Stark shift of 1,3,4-thiadiazole at 5 kV/cm

Treat 1,3,4-thiadiazole (SMILES c1nncs1) as a rigid rotor with principal axes a, b and c, ignoring nuclear spin. Its calculated dipole (B3LYP/def2-SVPD) is 3.31 D along the a axis. With no angular momentum about the field, a state is a function of the field's direction n = (x, y, z) in the frame (a, b, c). In GHz, with its rounded rotational constants, a coupling of 0.5034 per D·kV/cm and L = −i n×∇ on the unit sphere,

H = 8.89 L_x² + 5.51 L_y² + 3.4 L_z² − 8.33x.

Bound its lowest eigenvalue E, and how well 5 kV/cm orients the dipole. All claims are about this model, not about experiment.

Bounds, including derived ones and any figure marked "at least", are rounded outwards (lower ones down, upper ones up). Gaps and percentages come from the printed bounds.

The field term alone gives E ≥ −8.33. To use the kinetic energy, take Barta's bound E ≥ min Hψ/ψ with ψ = exp(k·n). The linear part of this local energy is (8.91k_x − 8.33)x, when k_y = k_z = 0, and the rest is −8.89(n×k)_x² − 5.51(n×k)_y² − 3.4(n×k)_z². Cancelling the linear part, with k ≈ (0.935, 0, 0), proves E ≥ −4.82. The better choice k = (0.65, 0, 0) has

Hψ/ψ ≈ −2.5385x − 1.4365y² − 2.328z².

Add 2.328(x² + y² + z² − 1), which is zero, and complete the squares:

2.328(x − 0.5452)² + 0.8915y² + 2.5×10⁻⁵ z² − 3.02.

Done in exact fractions, this gives E ≥ −3.021.

From above, k = (0.8, 0, 0) has |⟨n⟩| = coth 2|k| − 1/(2|k|) = 0.459989, with |k| = 0.800000, and energy (0.459989/0.800000)(4.455·0.8² − 8.33·0.8). Hence E ≤ −2.192.

For a convergent ladder, keep the spherical harmonics up to J, and within the rest replace the field term by its minimum, −8.33. That lowers H and leaves only shell J + 1 coupled; higher shells lie above 3.4(J + 2)(J + 3) − 8.33. At J = 0 the coupled levels solve E = −8.33²/[3(0.580 − E)], the rest of shell 1 lies at 3.960 and 6.070, and the bound is the least of all these.

J | lower | Ritz (upper) | gap/|E| | time
0 | −4.6 | 0 | 208% | 4 ms
1 | −2.26 | −2.10 | 7.2% | 4 ms
2 | −2.2102 | −2.2085 | 0.077% | 5 ms
3 | −2.2098683 | −2.2098626 | 0.00026% | 6 ms
4 | −2.2098678 | −2.2098677 | 4.5×10⁻⁶% | 6 ms

So the exponentials miss E by 37% from below and 0.81% from above, and the ladder passes them at J = 1 and J = 2. Second-order perturbation theory, −(8.33²/8.91)/3 = −2.596, is too low by at least 0.38. Harmonic libration about the field, with quanta 7.526 and 9.581, gives half their sum less 8.33, or 0.224, too high by at least 2.4.

E is concave in the field, and its slope against the relative field is −8.33⟨cos⟩, for the angle between dipole and field. At 4.95 and 5.05 kV/cm it is at least −2.17134 and −2.24862, against at most −2.20986 midway. So (−2.17134 + 2.20986)/0.01 ≤ 8.33⟨cos⟩ ≤ (−2.20986 + 2.24862)/0.01, and for 1,3,4-thiadiazole ⟨cos⟩ lies in [0.4624, 0.4654]. The next eigenvalue of this H, 8.91 above E without a field, lies in [10.04581, 10.04582] by the last row's matrices, which is 12.2556 to 12.2557 above it.

Gaps and ratios use the printed bounds unless stated. Intermediate decimals and uncertified values are each rounded from full precision. The comparisons with E use the table's best bounds, which are tighter than the worked exponentials'.